Lattice gas on the square bilayer, with V₁, V₁′, V₂, V₂′ and V₃

The infinite square bilayer consists of the integer points (x, y, z) with z = 0 or 1, with metric R² = x² + y² + z². Each site has an occupation n = 0 or 1, and H = Σ V nᵢnⱼ, counting each pair once, with couplings labelled by symmetry class.

class | R² | example | pairs per site
1 | 1 | (0,0,0) to (1,0,0), Δz = 0 | 2
1′ | 1 | (0,0,0) to (0,0,1), Δz = ±1 | 1/2
2 | 2 | (0,0,0) to (1,0,1), Δz = ±1 | 2
2′ | 2 | (0,0,0) to (1,1,0), Δz = 0 | 2
3 | 3 | (0,0,0) to (1,1,1) | 2

Bound the least energy per site E₀ at each density θ from 0 to 1/2, for (V₁, V₁′, V₂, V₂′, V₃) = (5, 2, 2, 3, 4), (3, 3, 2, 1, 1), (4, 4, 2, 1, 1) and (6, 2, 1, 1, 2).

With spatial averages θ = ⟨n⟩ and P = ⟨nᵢnⱼ⟩, the energy per site is E = 2V₁P₁ + (1/2)V₁′P₁′ + 2V₂P₂ + 2V₂′P₂′ + 2V₃P₃. An inequality that holds in every state of a small cluster can be averaged over all the cluster's symmetry images. That makes it a linear constraint on these moments in any configuration, periodic or not. Below, a, b, c, … are the values on a cluster's sites, in order, and brackets give the classes of their pairs. Coexisting domains of two structures attain the chord between their points (θ, E). Kanamori's method proves a chord to be E₀ by writing E minus the chord as a sum of nonnegative terms.

For (5, 2, 2, 3, 4), E = 10P₁ + P₁′ + 4P₂ + 6P₂′ + 8P₃. A search of periodic cells suggests these structures, with moments (θ, P₁, P₁′, P₂, P₂′, P₃):
I: the empty lattice; (0, 0, 0, 0, 0, 0); E = 0
II: particles only at (0,0,1), with periods (2,0,0), (0,2,0) (8-site cell); (1/8, 0, 0, 0, 0, 0); E = 0
III: particles only at (0,0,0), (0,0,1), with periods (2,0,0), (0,2,0) (8-site cell); (1/4, 0, 1/4, 0, 0, 0); E = 1/4
IV: particles only at (0,0,0), (0,0,1), (0,1,1), with periods (2,0,0), (0,2,0) (8-site cell); (3/8, 1/8, 1/4, 1/8, 0, 0); E = 2
V: particles only where y ≡ 0 mod 2 (4-site cell); (1/2, 1/4, 1/2, 1/4, 0, 0); E = 4

Chord I–II is exact, as E = 10P₁ + P₁′ + 4P₂ + 6P₂′ + 8P₃ ≥ 0.
On the cube a (0,0,0), b (1,0,0), c (0,1,0), d (1,1,0), e (0,0,1), f (1,0,1), g (0,1,1), k (1,1,1) [ab, ac, bd, cd, ef, eg, fk, gk in class 1; ae, bf, cg, dk in 1′; af, ag, be, bk, ce, ck, df, dg in 2; ad, bc, ek, fg in 2′; ak, bg, cf, de in 3], the integer N = a+b+c+d+e+f+g+k has ⟨N⟩ = 8θ and ⟨N²⟩ = 8θ + 16P₁ + 8P₁′ + 16P₂ + 8P₂′ + 8P₃, so (N−1)(N−2) ≥ 0 gives L₁ = 1 − 8θ + 8P₁ + 4P₁′ + 8P₂ + 4P₂′ + 4P₃ ≥ 0.
Chord II–III is exact, as E − (2θ − 1/4) = (1/4)L₁ + 8P₁ + 2P₂ + 5P₂′ + 7P₃ ≥ 0.
On the rectangle a (0,0,0), b (0,1,0), c (1,0,1), d (1,1,1) [ab, cd in 1; ac, bd in 2; ad, bc in 3], N = a+b+c+d has ⟨N⟩ = 4θ and ⟨N²⟩ = 4θ + 4P₁ + 4P₂ + 4P₃, so (N−1)(N−2) ≥ 0 gives L₂ = 1 − 4θ + 2P₁ + 2P₂ + 2P₃ ≥ 0.
On the square a (0,0,0), b (1,0,0), c (0,1,0), d (1,1,0) [ab, ac, bd, cd in 1; ad, bc in 2′], N = a+b+c+d has ⟨N⟩ = 4θ and ⟨N²⟩ = 4θ + 8P₁ + 4P₂′, so (N−1)(N−2) ≥ 0 gives L₃ = 1 − 4θ + 4P₁ + 2P₂′ ≥ 0.
On the sites of L₁, N = a+b+c+d+e+f+g+k has ⟨N⟩ = 8θ and ⟨N²⟩ = 8θ + 16P₁ + 8P₁′ + 16P₂ + 8P₂′ + 8P₃, so (N−2)(N−3) ≥ 0 gives L₄ = 3 − 16θ + 8P₁ + 4P₁′ + 8P₂ + 4P₂′ + 4P₃ ≥ 0.
Chord III–IV is exact, as E − (14θ − 13/4) = L₂ + (3/2)L₃ + (1/4)L₄ + 2P₂′ + 5P₃ ≥ 0.
On the rectangle a (0,0,0), b (1,1,0), c (0,0,1), d (1,1,1) [ac, bd in 1′; ab, cd in 2′; ad, bc in 3], N = a+b+c+d has ⟨N⟩ = 4θ and ⟨N²⟩ = 4θ + 4P₁′ + 4P₂′ + 4P₃, so (N−1)(N−2) ≥ 0 gives L₅ = 1 − 4θ + 2P₁′ + 2P₂′ + 2P₃ ≥ 0.
Chord IV–V is exact, as E − (16θ − 4) = 2L₂ + (3/2)L₃ + (1/2)L₅ + 2P₂′ + 3P₃ ≥ 0.

So at chemical potential μ the ground state has θ = 1/8 for 0 < μ < 2, θ = 1/4 for 2 < μ < 14 and θ = 3/8 for 14 < μ < 16. A linear program at fixed θ also bounds E₀, starting from the range that the one-site moment leaves each term alone (Fréchet's inequalities). The table gives its bound at the θ of II, III, IV and V as larger clusters are admitted, and the worst gap there, relative to the 13/4 by which V beats a random arrangement with the same θ, which has E = 29/4.

θ | 1/8 | 1/4 | 3/8 | 1/2 | gap
each term alone (Fréchet) | 0 | 0 | 0 | 0 | 123%
plus L on ≤ 4 sites | 0 | 0 | 2 | 4 | 7.7%
plus L on ≤ 8 sites | 0 | 1/4 | 2 | 4 | 0

For (3, 3, 2, 1, 1), E = 6P₁ + (3/2)P₁′ + 4P₂ + 2P₂′ + 2P₃. The candidates are:
I: θ = 0, E = 0
II: θ = 1/8, E = 0
III: θ = 1/4, E = 3/8
VI: particles only at (0,0,0), (1,1,0), (0,0,1), with periods (2,0,0), (0,2,0) (8-site cell); (3/8, 0, 1/4, 0, 1/4, 1/4); E = 11/8
VII: particles only where x + y ≡ 0 mod 2 (4-site cell); (1/2, 0, 1/2, 0, 1/2, 1/2); E = 11/4

Chord I–II is exact, as E = 6P₁ + (3/2)P₁′ + 4P₂ + 2P₂′ + 2P₃ ≥ 0.
Chord II–III is exact, as E − (3θ − 3/8) = (3/8)L₁ + 3P₁ + P₂ + (1/2)P₂′ + (1/2)P₃ ≥ 0.
Chord III–VI is exact, as E − (8θ − 13/8) = (1/4)L₂ + (1/4)L₃ + (3/8)L₄ + (3/2)P₁ + (1/2)P₂ ≥ 0.
On a (0,0,0), b (1,0,0), c (0,1,0), d (1,1,0), e (0,0,1), f (1,0,1) [ab, ac, bd, cd, ef in 1; ae, bf in 1′; af, be, ce, df in 2; ad, bc in 2′; cf, de in 3], N = a+b+c+d+e+f has ⟨N⟩ = 6θ and ⟨N²⟩ = 6θ + 10P₁ + 4P₁′ + 8P₂ + 4P₂′ + 4P₃, so (N−2)(N−3) ≥ 0 gives L₆ = 3 − 12θ + 5P₁ + 2P₁′ + 4P₂ + 2P₂′ + 2P₃ ≥ 0.
Chord VI–VII is exact, as E − (11θ − 11/4) = (1/4)L₂ + (1/4)L₃ + (3/4)L₆ + (3/4)P₁ + (1/2)P₂ ≥ 0.
So θ = 1/8 for 0 < μ < 3, θ = 1/4 for 3 < μ < 8 and θ = 3/8 for 8 < μ < 11. At θ = 1/2 the linear program's bound, with Fréchet's inequalities always kept, drops from 11/4 to 19/8 without L₆. No other single L matters there.

For (4, 4, 2, 1, 1), E = 8P₁ + 2P₁′ + 4P₂ + 2P₂′ + 2P₃. The candidates are:
I: θ = 0, E = 0
II: θ = 1/8, E = 0
VIII: particles only at (0,0,0), with periods (1,1,0), (1,−1,0) (4-site cell); (1/4, 0, 0, 0, 1/4, 0); E = 1/2
IX: particles only at (0,0,0), (1,0,1), (0,1,1), with periods (2,0,0), (0,2,0) (8-site cell); (3/8, 0, 0, 1/4, 1/4, 0); E = 3/2
X: particles only where x + y + z ≡ 0 mod 2 (4-site cell); (1/2, 0, 0, 1/2, 1/2, 0); E = 3

Chord I–II is exact, as E = 8P₁ + 2P₁′ + 4P₂ + 2P₂′ + 2P₃ ≥ 0.
Chord II–VIII is exact, as E − (4θ − 1/2) = (1/2)L₁ + 4P₁ ≥ 0.
Chord VIII–IX is exact, as E − (8θ − 3/2) = (1/2)L₄ + 4P₁ ≥ 0.
Chord IX–X is exact, as E − (12θ − 3) = L₆ + 3P₁ ≥ 0.
So θ = 1/8 for 0 < μ < 4, θ = 1/4 for 4 < μ < 8 and θ = 3/8 for 8 < μ < 12. At θ = 1/2 the linear program's bound drops from 3 to 5/2 without L₆. No other single L matters there.

For (6, 2, 1, 1, 2), E = 12P₁ + P₁′ + 2P₂ + 2P₂′ + 4P₃. The candidates are:
I: θ = 0, E = 0
II: θ = 1/8, E = 0
XI: particles only at (0,0,0), (1,0,1), with periods (2,0,0), (0,2,0) (8-site cell); (1/4, 0, 0, 1/8, 0, 0); E = 1/4
IX: θ = 3/8, E = 1
X: θ = 1/2, E = 2

Chord I–II is exact, as E = 12P₁ + P₁′ + 2P₂ + 2P₂′ + 4P₃ ≥ 0.
Chord II–XI is exact, as E − (2θ − 1/4) = (1/4)L₁ + 10P₁ + P₂′ + 3P₃ ≥ 0.
Chord XI–IX is exact, as E − (6θ − 5/4) = (1/2)L₃ + (1/4)L₄ + 8P₁ + 3P₃ ≥ 0.
Chord IX–X is exact, as E − (8θ − 2) = (1/2)L₃ + (1/2)L₆ + (15/2)P₁ + 3P₃ ≥ 0.
So θ = 1/8 for 0 < μ < 2, θ = 1/4 for 2 < μ < 6 and θ = 3/8 for 6 < μ < 8. At θ = 1/2 the linear program's bound drops from 2 to 3/2 without L₃. No other single L matters there.

The searches whose results were kept took 0.04 s, with candidate clusters and inequalities already listed.